Bounds on the magnetization curve of the mixed-spin (1/2, 1) Heisenberg antiferromagnet on a 1/3-depleted simple cubic lattice, J = (1, 1/2, 1, 1)

Spins 1/2 (A and B sites) and 1 (C sites) sit on an infinite simple cubic lattice with 1/3 of its sites removed. Its 3D cell has four sites (A, B, C1, C2), and C1(0,1,0) is C1 shifted by (0,1,0) cells. Each cell's seven bonds form four symmetry classes:
class 1, J₁ = 1: C1–C2 (making dimers)
class 2, J₂ = 1/2: A–C1(0,1,0), A–C2(−1,0,−1) (making three-site paths)
class 3, J₃ = 1: A–B, A–B(−1,1,0) (making chains)
class 4, J₄ = 1: B–C1, B–C2(0,0,−1) (making three-site paths)
H = Σ J Sᵢ·Sⱼ − h Σ Sᶻᵢ counts each bond once, with ħ = 1. Bound the ground-state energy per site e at every h ≥ 0, and the field h* at which all spins become polarized.

Decimal bounds and ranges are rounded outwards (lower ends down, upper ends up). Gaps come from the rounded bounds.

Let c₁, c₂, c₃, c₄ be the mean of ⟨S·S⟩ over each class, and m that of ⟨Sᶻ⟩, which by site letter is m = (1/4)m(A) + (1/4)m(B) + (1/2)m(C). Then e = (1/4)c₁ + (1/4)c₂ + (1/2)c₃ + (1/2)c₄ − hm. A piece with total spin T has Tᶻ ≤ T, so any rising line under its levels, plotted against T, is an operator inequality in Tᶻ. Averaged over the piece's symmetry copies, it holds for these means in any state. S₁, S₂, … are a piece's spins as listed, and a sum of spins shares its letter with its quantum number.

The bond C1–C2 has levels −2, −1, 1 at T = 0, 1, 2, so c₁ ≥ max[−2, 2m(C) − 2, 4m(C) − 3].
The bond A–C1(0,1,0) has levels −1, 1/2 at T = 1/2, 3/2, so c₂ ≥ max[−1, (3/2)m(A) + (3/2)m(C) − 7/4].
The bond A–B has levels −3/4, 1/4 at T = 0, 1, so c₃ ≥ max[−3/4, m(A) + m(B) − 3/4].
The bond B–C1 likewise gives c₄ ≥ max[−1, (3/2)m(B) + (3/2)m(C) − 7/4].
(a) On the four-arm star {B, A, A(1,−1,0), C1, C2(0,0,−1)}, K = S₂+S₃+S₄+S₅ and T = S₁+K give S₁·K = (1/2)T(T+1) − (1/2)K(K+1) − 3/8. Its lowest level for each T is −1, −3/2, −2, 3/2 at T = 1/2, 3/2, 5/2, 7/2, and Tᶻ averages to 2m(A) + m(B) + 2m(C). So
  2c₃ + 2c₄ ≥ max[−2, 7m(A) + (7/2)m(B) + 7m(C) − 43/4].
(b) On the two-arm star {C1, A(0,−1,0), C2}, K = S₂+S₃ and T = S₁+K give S₁·K = (1/2)T(T+1) − (1/2)K(K+1) − 1. Its lowest level for each T is −5/2, −1, 3/2 at T = 1/2, 3/2, 5/2, and Tᶻ averages to m(A) + 2m(C). So
  c₁ + c₂ ≥ max[−5/2, (3/2)m(A) + 3m(C) − 13/4, (5/2)m(A) + 5m(C) − 19/4].
(c) On the two-arm star {C1, B, A(0,−1,0)}, K = S₂+S₃ and T = S₁+K give S₁·K = (1/2)T(T+1) − (1/2)K(K+1) − 1. Its lowest level for each T is −2, −1, 1 at T = 0, 1, 2, and Tᶻ averages to m(A) + m(B) + m(C). So
  c₂ + c₄ ≥ max[−2, m(A) + m(B) + m(C) − 2, 2m(A) + 2m(B) + 2m(C) − 3].

Minimizing e under these, with c₁ ≤ 1, c₂ ≤ 1/2, c₃ ≤ 1/4, c₄ ≤ 1/2, |m(A)| ≤ 1/2, |m(B)| ≤ 1/2 and |m(C)| ≤ 1, gives a broken line:
h | optimal c₁, c₂, c₃, c₄ | optimal m(A), m(B), m(C) | e ≥
0 to 4/3 | −3/2, −1, −1/2, −1/2 | 0, 1/4, 1/4 | −9/8 − (3/16)h
4/3 to 2 | −1, −1, −5/8, −3/8 | −1/6, 7/24, 1/2 | −1 − (9/32)h
2 to 3 | −1, −1/4, −1/4, −3/4 | 1/3, 1/6, 1/2 | −13/16 − (3/8)h
3 to 125/34 | −5/23, −17/92, −33/92, −59/92 | 8/23, 1/23, 16/23 | −221/368 − (41/92)h
125/34 to 383/82 | 5/11, 17/88, −9/22, −13/22 | 19/44, −1/11, 19/22 | −119/352 − (91/176)h
above 383/82 | 1, 1/2, 1/4, 1/2 | 1/2, 1/2, 1 | 3/4 − (3/4)h
As e is concave in h, and its slope is at least −3/4, only the corners need proof, each by a positive combination of the inequalities. For example:
  h = 0: e = (1/2)(c₃ + c₄) + (1/4)(c₁ + c₂) ≥ −1/2 − 5/8 = −9/8
  h = 3: e = (1/4)(c₁ − 4m(C)) + (1/4)(c₃ − m(A) − m(B)) + (1/4)(c₃ + c₄) + (1/4)(c₂ + c₄ − 2m(A) − 2m(B) − 2m(C)) ≥ −3/4 − 3/16 − 1/4 − 3/4 = −31/16
  h = 383/82: e = (19/82)(c₁ − 4m(C)) + (19/164)(2c₂ − 3m(A) − 3m(C)) + (16/41)(c₃ − m(A) − m(B)) + (8/41)(2c₄ − 3m(B) − 3m(C)) + (9/328)(4c₃ + 4c₄ − 14m(A) − 7m(B) − 14m(C)) + (3/328)(2c₁ + 2c₂ − 5m(A) − 10m(C)) ≥ −57/82 − 133/328 − 12/41 − 28/41 − 387/656 − 57/656 = −903/328

Trial states give upper bounds. In the cone state the spins have azimuth 0° at A, 180° at B, 0° at C1, 180° at C2, advancing by 180°, 180° and 180° per cell along the axes, and one polar angle θ. So e ≤ −(3/4) sin²θ + (3/4) cos²θ − (3/4)h cos θ, which is least at cos θ = (1/4)h, up to 1.
State 1 has all spins up: c₁ = 1, c₂ = 1/2, c₃ = 1/4, c₄ = 1/2 and m = 3/4, so e ≤ 3/4 − (3/4)h.

The pieces are added one at a time below. Gaps are relative to 0.750, the size of the trial energy at h = 0. The last column is what the inequalities allow once e is at most the trial energy, before that is rounded.
h | e ≥ from bonds | with (a) | with (b) | with (c) | e ≤ | gap | m over its saturated value
0 | −1.625 | −1.250 | −1.125 | −1.125 | −0.750 (cone) | 50% | ≤ 0.53
1 | −1.625 | −1.438 | −1.363 | −1.313 | −0.843 (cone) | 63% | ≤ 0.70
2 | −1.875 | −1.688 | −1.600 | −1.563 | −1.125 (cone) | 58% | ≤ 0.82
3 | −2.125 | −2.013 | −1.965 | −1.938 | −1.593 (cone) | 46% | 0.20 to 0.93
4 | −2.500 | −2.420 | −2.407 | −2.407 | −2.250 (state 1) | 21% | 0.45 to 1.00

Above h = 383/82 the lower bound equals the polarized state's energy, so h* ≤ 383/82. The cone is lower than that state up to h = 4. Small tilts εu, with u = −3, 5, −2, 2 on A, B, C1, C2 and reversed with each step along the first, second or third axis, do better. As Σ(uᵢ − uⱼ)² is 16, 50, 128 and 98 by class, they change a cell's energy by ε²/2 times hΣSᵢuᵢ² − ΣJSᵢSⱼ(uᵢ − uⱼ)² = 25h − 219/2, which is negative for h < 219/50. So 4.380 ≤ h* ≤ 4.671.